The low levels of HeH₄⁵⁺ as an uneven chain

Nuclei 1–5, of charges 1, 1, 1, 2, 1, are fixed on the z axis at 0, 0.75, 1.25, 2.25 and 3.25. An electron in ℝ³, at distances r₁, …, r₅ from them, has H = −½Δ − 1/r₁ − 1/r₂ − 1/r₃ − 2/r₄ − 1/r₅ in atomic units. Which levels lie below −1.71125, and in what order?

Bounds are rounded outwards (lower ones down, upper ones up). Gaps come from the printed bounds.

The point group is C∞v, and no two sites are equivalent. Sectors with axial angular momentum 0, 1, 2 are σ, π, δ; π is 2-fold. The second level of σ is called 2σ. One s orbital on each of the 5 sites spans 5×σ, and the 15 p orbitals span 5×σ and 5×π.

The table gives the distances Rᵢⱼ and, from their unrounded values, the potential of the other charges Zⱼ and ⟨H⟩ (rounded up) in each nucleus's own 1s orbital.
site | to 1 | to 2 | to 3 | to 4 | to 5 | Σ Zⱼ/Rᵢⱼ | 1s energy
1 | 0 | 0.75 | 1.25 | 2.25 | 3.25 | 3.33 | −3.12
2 | 0.75 | 0 | 0.5 | 1.5 | 2.5 | 5.07 | −3.76
3 | 1.25 | 0.5 | 0 | 1 | 2 | 5.30 | −3.97
4 | 2.25 | 1.5 | 1 | 0 | 1 | 3.11 | −4.99
5 | 3.25 | 2.5 | 2 | 1 | 0 | 3.21 | −3.12

By Birman–Schwinger, the levels below −(1.85)²/2 are as many as the eigenvalues above 1.85 of Σ ZᵢPᵢₙ/n, where Zᵢ is site i's charge and Pᵢₙ projects on its shell n of Sturmians (hydrogen orbitals with exponent 1.85) in the inner product of −½Δ + 1.71125. Past shell N, replacing 1/n by 0 can only lower that count, and by 1/(N+1) only raise it. The larger count is finite once 6/(N+1) < 1.85, from N = 3 on. Interval arithmetic gives these numbers of levels in each sector, and of states in all:
N | σ | π | others | states | time
2 | ≥2 | ≥0 | ≥0 | ≥2 | 20 ms
3 | 3–7 | 1–2 | 0 | 5–11 | 50 ms
4 | 4–5 | 1–2 | 0 | 6–9 | 60 ms
6 | 5 | 2 | 0 | 9 | 80 ms
Once angular momentum 3 has no level, the centrifugal term empties all higher ones. So exactly 9 states, not counting spin, lie below −1.71125.

Moving the exponent from 1.85 until a count changes encloses each level E.
level | N=4 (0.3 s) | N=8 (0.4 s) | N=20 (6.0 s) | functions | last gap/(−E)
1σ | [−5.37, −4.97] | [−5.270, −5.222] | [−5.2542, −5.2501] | 1050 | 0.08%
2σ | [−4.32, −3.69] | [−4.183, −4.127] | [−4.167, −4.163] | 1050 | 0.1%
3σ | [−2.94, −2.25] | [−2.787, −2.732] | [−2.7731, −2.7704] | 1050 | 0.1%
4σ | [−2.45, −1.81] | [−2.170, −2.077] | [−2.1384, −2.1317] | 1050 | 0.3%
5σ | [−2.15, −1.52] | [−2.036, −1.982] | [−2.0227, −2.0205] | 1050 | 0.1%
1π | [−2.69, −2.51] | [−2.6575, −2.6493] | [−2.65593, −2.65576] | 950 | 0.006%
2π | [−1.97, −1.58] | [−1.900, −1.883] | [−1.89654, −1.89627] | 950 | 0.01%
Of 10 pairs of levels in different sectors, these columns order 7, 10 and 10. N = 20 proves 1σ < 2σ < 3σ < 1π < 4σ < 5σ < 2π.

The first excitation, to 2σ, costs between 1.08 and 1.10.

With all lengths times 2, N = 20 gives 1σ in [−3.584, −3.563], 2σ in [−2.968, −2.963], 3σ in [−2.1908, −2.1863], 1π in [−1.86894, −1.86848], 4σ in [−1.9699, −1.9598], 5σ in [−1.6114, −1.6017] and 2π in [−1.54938, −1.54870]. So on the way 1π crosses 4σ.